Mean-field theory and entanglement in the transverse-field Ising model on a graph of six sites and seven bonds

Each site has a spin ½ with Pauli matrices X, Y, Z, and a string is a product of these. Is the lowest energy of a product of single-site states also a lower bound on the lowest eigenvalue E₀?
  (a) H = 2Z₁Z₂ + Z₁Z₃ + Z₂Z₄ + 2Z₃Z₅ + 2Z₄Z₅ + Z₄Z₆ + Z₅Z₆ − 3X₁ − X₂ − 3X₃ − 3X₄ − 2X₅ − X₆
  (b) H = Z₁Z₂ + Z₁Z₃ + Z₂Z₄ + Z₃Z₅ + Z₄Z₅ + Z₄Z₆ + Z₅Z₆ − 2X₁ − 2X₂ − 2X₃ − 2X₄ − 2X₅ − 2X₆

Bounds are rounded outwards (lower ones down, upper ones up). Percentages come from the rounded numbers as printed.

(a) Such a product, with Bloch vectors (xᵢ, yᵢ, zᵢ), has the energy E = 2z₁z₂ + z₁z₃ + z₂z₄ + 2z₃z₅ + 2z₄z₅ + z₄z₆ + z₅z₆ − 3x₁ − x₂ − 3x₃ − 3x₄ − 2x₅ − x₆. Each vector has length at most 1, so with one Lagrange multiplier for each site,
  L = 4(x₁² + z₁²) + 2(x₂² + z₂²) + 4(x₃² + z₃²) + 4(x₄² + z₄²) + 3(x₅² + z₅²) + 2(x₆² + z₆²) ≤ 19,
and completing the squares gives
  2E + L + 109/12 = (1/2)(2x₂ − 1)² + (1/2)(2x₆ − 1)² + (1/3)(3x₅ − 2)² + (1/4)(4x₁ − 3)² + (1/4)(4x₃ − 3)² + (1/4)(4x₄ − 3)² + (1/2)(2z₁ + 2z₂ + z₄)² + (1/2)(2z₁ + z₃ − z₄)² + (1/2)(z₄ + z₅ + 2z₆)² + (1/10)(z₃ + 5z₄ + 3z₅)² + (17/20)(2z₃ + z₅)² + (3/4)z₅².
So every product of single-site states, and every mixture of them, has E ≥ −(19 + 109/12)/2 = −337/24 ≥ −14.0417.

Now allow entanglement, and take these blocks side by side (unnormalized, with Z = 1 on ↑):
  2|↑↑⟩ + 3|↑↓⟩ + 3|↓↑⟩ + 2|↓↓⟩ on sites 1 and 2, with ⟨X₁⟩ = ⟨X₂⟩ = 12/13, ⟨Z₁⟩ = ⟨Z₂⟩ = 0, ⟨Z₁Z₂⟩ = −5/13
  3|↑↑↑⟩ + 6|↑↑↓⟩ + 4|↑↓↑⟩ + 4|↑↓↓⟩ + 4|↓↑↑⟩ + 4|↓↑↓⟩ + 6|↓↓↑⟩ + 3|↓↓↓⟩ on sites 3, 4 and 5, with ⟨X₃⟩ = ⟨X₄⟩ = 72/77, ⟨Z₃⟩ = ⟨Z₄⟩ = ⟨Z₅⟩ = 0, ⟨X₅⟩ = 68/77, ⟨Z₃Z₅⟩ = ⟨Z₄Z₅⟩ = −27/77
  |↑⟩ + |↓⟩ on site 6, with ⟨X₆⟩ = 1, ⟨Z₆⟩ = 0
A term's mean is the product of its parts' means in the blocks. This gives ⟨H⟩ = 2·(−5/13) + 2·(−27/77) + 2·(−27/77) − 3·(12/13) − 12/13 − 3·(72/77) − 3·(72/77) − 2·(68/77) − 1 ≤ −14.2407. That is 1.4% deeper than the bound on products. So mean-field theory gives no lower bound, and every ground state is entangled.

On any set of mutually anticommuting strings P, Σ⟨P⟩² ≤ 1, because the operator Σ⟨P⟩P has the mean Σ⟨P⟩² and squares to that same number. These inequalities can be added with weights. The weighted sets
  8 × {Z₁Z₂, X₁}
  1 × {Z₁Z₃, X₁}
  3 × {Z₁Z₃, X₃}
  3 × {Z₂Z₄, X₂}
  1 × {Z₂Z₄, X₄}
  6 × {Z₃Z₅, X₃}
  1 × {Z₃Z₅, X₅}
  7 × {Z₄Z₅, X₄}
  1 × {Z₄Z₅, X₅}
  1 × {Z₄Z₆, X₄}
  3 × {Z₄Z₆, X₆}
  4 × {Z₅Z₆, X₅}
add up to 8⟨Z₁Z₂⟩² + 4⟨Z₁Z₃⟩² + 4⟨Z₂Z₄⟩² + 7⟨Z₃Z₅⟩² + 8⟨Z₄Z₅⟩² + 4⟨Z₄Z₆⟩² + 4⟨Z₅Z₆⟩² + 9⟨X₁⟩² + 3⟨X₂⟩² + 9⟨X₃⟩² + 9⟨X₄⟩² + 6⟨X₅⟩² + 3⟨X₆⟩² ≤ 39. By Cauchy–Schwarz, with each squared coupling divided by its coefficient in that sum,
  ⟨H⟩² ≤ 39·(4/8 + 1/4 + 1/4 + 4/7 + 4/8 + 1/4 + 1/4 + 9/9 + 1/3 + 9/9 + 9/9 + 4/6 + 1/3) = 1885/7,
so all states have ⟨H⟩ ≥ −16.4100.

Hence −16.4100 ≤ E₀ ≤ −14.2407, a gap of 15% of the trial energy's depth below the spectrum's mean (at 0). Numerically (uncertified) E₀ ≈ −14.6048, so the lower bound has 83% of the slack.

(b) Here E = z₁z₂ + z₁z₃ + z₂z₄ + z₃z₅ + z₄z₅ + z₄z₆ + z₅z₆ − 2x₁ − 2x₂ − 2x₃ − 2x₄ − 2x₅ − 2x₆. With
  L = 2(x₁² + z₁²) + 2(x₂² + z₂²) + 2(x₃² + z₃²) + 2(x₄² + z₄²) + 2(x₅² + z₅²) + 2(x₆² + z₆²) ≤ 12,
we have
  2E + L + 12 = 2(x₁ − 1)² + 2(x₂ − 1)² + 2(x₃ − 1)² + 2(x₄ − 1)² + 2(x₅ − 1)² + 2(x₆ − 1)² + (1/2)(2z₁ + z₂ + z₃)² + (1/2)(z₄ + z₅ + 2z₆)² + (1/6)(3z₂ − z₃ + 2z₄)² + (1/6)(2z₃ + z₄ + 3z₅)² + (2/3)z₃² + (2/3)z₄².
So every product of single-site states has E ≥ −(12 + 12)/2 = −12.

Now allow entanglement, and take these blocks side by side:
  3|↑↑↑⟩ + 4|↑↑↓⟩ + 4|↑↓↑⟩ + 5|↑↓↓⟩ + 5|↓↑↑⟩ + 4|↓↑↓⟩ + 4|↓↓↑⟩ + 3|↓↓↓⟩ on sites 1, 2 and 3, with ⟨X₁⟩ = 31/33, ⟨X₂⟩ = ⟨X₃⟩ = 32/33, ⟨Z₂⟩ = ⟨Z₃⟩ = 0, ⟨Z₁Z₂⟩ = ⟨Z₁Z₃⟩ = −8/33
  2|↑↑↑⟩ + 3|↑↑↓⟩ + 3|↑↓↑⟩ + 3|↑↓↓⟩ + 3|↓↑↑⟩ + 3|↓↑↓⟩ + 3|↓↓↑⟩ + 2|↓↓↓⟩ on sites 4, 5 and 6, with ⟨X₄⟩ = ⟨X₅⟩ = ⟨X₆⟩ = 30/31, ⟨Z₄⟩ = ⟨Z₅⟩ = 0, ⟨Z₄Z₅⟩ = ⟨Z₄Z₆⟩ = ⟨Z₅Z₆⟩ = −5/31
This gives ⟨H⟩ = −8/33 − 8/33 − 5/31 − 5/31 − 5/31 − 2·(31/33) − 2·(32/33) − 2·(32/33) − 2·(30/31) − 2·(30/31) − 2·(30/31) ≤ −12.5327. That is 4.4% deeper than the bound on products, so the ground state is entangled.

The weighted sets
  4 × {Z₁Z₂, X₁}
  2 × {Z₁Z₂, X₂}
  3 × {Z₁Z₃, X₁}
  3 × {Z₁Z₃, X₃}
  5 × {Z₂Z₄, X₂}
  1 × {Z₂Z₄, X₄}
  4 × {Z₃Z₅, X₃}
  2 × {Z₃Z₅, X₅}
  6 × {Z₄Z₅, X₄}
  6 × {Z₄Z₆, X₆}
  5 × {Z₅Z₆, X₅}
  1 × {Z₅Z₆, X₆}
add up to 6⟨Z₁Z₂⟩² + 6⟨Z₁Z₃⟩² + 6⟨Z₂Z₄⟩² + 6⟨Z₃Z₅⟩² + 6⟨Z₄Z₅⟩² + 6⟨Z₄Z₆⟩² + 6⟨Z₅Z₆⟩² + 7⟨X₁⟩² + 7⟨X₂⟩² + 7⟨X₃⟩² + 7⟨X₄⟩² + 7⟨X₅⟩² + 7⟨X₆⟩² ≤ 42. By Cauchy–Schwarz,
  ⟨H⟩² ≤ 42·(1/6 + 1/6 + 1/6 + 1/6 + 1/6 + 1/6 + 1/6 + 4/7 + 4/7 + 4/7 + 4/7 + 4/7 + 4/7) = 193,
so all states have ⟨H⟩ ≥ −√193 ≥ −13.8925.

Hence −13.8925 ≤ E₀ ≤ −12.5327, a gap of 11% of the trial energy's depth below the spectrum's mean (at 0). Numerically E₀ ≈ −12.7945, so the lower bound has 81% of the slack.